Two atoms in a one-dimensional trap with a point barrier

Atoms A and B of masses 4 and 3 move on a continuous line, each in a harmonic trap with ħ = ω = 1, at whose centre sits a fixed point barrier C. Pairs repel by gδ(x − x′), with g(AB) = 10, g(AC) = 0.5 and g(BC) = 3. E is the lowest level of odd parity.

Bounds are rounded outwards (lower ones down, upper ones up). Gaps come from the printed numbers.

In mass-scaled coordinates this is a plane oscillator, where a pair of reduced mass μ makes a δ line of strength γ = g√μ: 10√(12/7) = 13.093 for AB, 0.5√4 = 1.0000 for AC and 3√3 = 5.1962 for BC. Each ordering fills a wedge of angle φ, with cos²φ = (12/7) × 4/4² = 3/7 (49.11°) for BAC, cos²φ = (12/7) × 3/3² = 4/7 (40.89°) for ABC and φ = 90° for ACB. Free levels are 2, 2, 4, 4, 4, 4, 6, 6, …, and hard cores on all three pairs give 1 + 180°/90.00° in ACB, so 2 ≤ E ≤ 3.

In the free states with (1, 0) and (0, 1) quanta along and across AB, √π V = 13.093 × [[1, 0], [0, 0]] + 1.0000 × [[3/7, 0.4949], [0.4949, 4/7]] + 5.1962 × [[4/7, −0.4949], [−0.4949, 3/7]] ≈ [[16.491, −2.077], [−2.077, 2.798]], with eigenvalues 2.490 and 16.799, so first order estimates 2 + 2.490/√π = 3.405, beyond even the hard-core value.

Weinstein weakens each line by letting it act on only n Hermite modes. With G their free resolvent, each negative eigenvalue of 1/γ + G(ε) is a level lifted above ε. Take ε = 2.54 and the mode x exp(−x²/2), which leaves 1.04 for the motion across. On one line G = Γ(−0.27)/2Γ(0.23) = −0.5860. Between lines whose directions differ by θ, √π G = Σⱼ C(2j, j) 4⁻ʲ cos²ʲ⁻¹θ (cos²θ − 2j sin²θ)/(2j + 2 − ε):
AB and AC, θ = 49.11°: √(3/7) × [−1/0.54 − (5/14)/1.46 − (117/392)/3.46 − (135/784)/5.46 − 0.0892/7.46 + …], so the whole series gives G = −0.8251
AB and BC, θ = 40.89°: √(4/7) × [−1/0.54 − (1/7)/1.46 − (12/49)/3.46 − (10/49)/5.46 − (50/343)/7.46 + …], so G = −0.8955
AC and BC, θ = 180° − 90.00°: G = 0 at a right angle.
On AB, AC and BC, 1/γ + G = [[0.0764 − 0.5860, −0.8251, −0.8955], [−0.8251, 1.0000 − 0.5860, 0], [−0.8955, 0, 0.1925 − 0.5860]], with eigenvalues −1.55, −0.011 and 1.07. Of two free levels under 2.54, none can stay, so E ≥ 2.54. At 2.59, [[−0.413, −0.771, −0.831], [−0.771, 0.511, 0], [−0.831, 0, −0.296]] lifts one of two, too few.

Rayleigh–Ritz with polynomials in each wedge's polar coordinates gives upper bounds. Gaps are relative to the shift from 2, about 0.550.
n | trial functions | lower | upper | gap | time
1 | 6 | 2.54 | 2.66 | 22% | 70 ms
2 | 18 | 2.5492 | 2.5537 | 0.82% | 80 ms
4 | 60 | 2.55001 | 2.55034 | 0.060% | 90 ms
8 | 126 | 2.550217 | 2.550296 | 0.014% | 0.18 s
16 | 270 | 2.550271 | 2.550291 | 0.0036% | 0.34 s
32 | 432 | 2.5502858 | 2.5502905 | 0.00085% | 0.83 s
So 2.5502858 ≤ E ≤ 2.5502905. Eight modes give 2.392 without AB (whose trial ⟨V⟩ is 0.005), 2.225 without AC (whose trial ⟨V⟩ is 0.191) and 2.178 without BC (whose trial ⟨V⟩ is 0.060).

The same methods enclose the other low levels of this symmetry.
level | free | bounds (lower at n = 8) | all cores hard
second | 2 | [3.763328, 3.763390] | 1 + 180°/49.11° ≈ 4.665 in BAC
third | 4 | [4.50178, 4.50200] | 3 + 180°/90.00° ≈ 5.000 in ACB
fourth | 4 | [4.744930, 4.744934] | 1 + 360°/90.00° ≈ 5.000 in ACB
fifth | 4 | [5.040981, 5.040985] | 1 + 180°/40.89° ≈ 5.402 in ABC
sixth | 4 | [5.70938, 5.70967] | 3 + 180°/49.11° ≈ 6.665 in BAC

Scaling all couplings:
g(AB), g(AC), g(BC) | lower at n = 16 | upper
1, 0.05, 0.3 | 2.1169990 | 2.1169994
5, 0.25, 1.5 | 2.3793135 | 2.3793219
20, 1, 6 | 2.718371 | 2.718396
100, 5, 30 | 2.9342577 | 2.9342647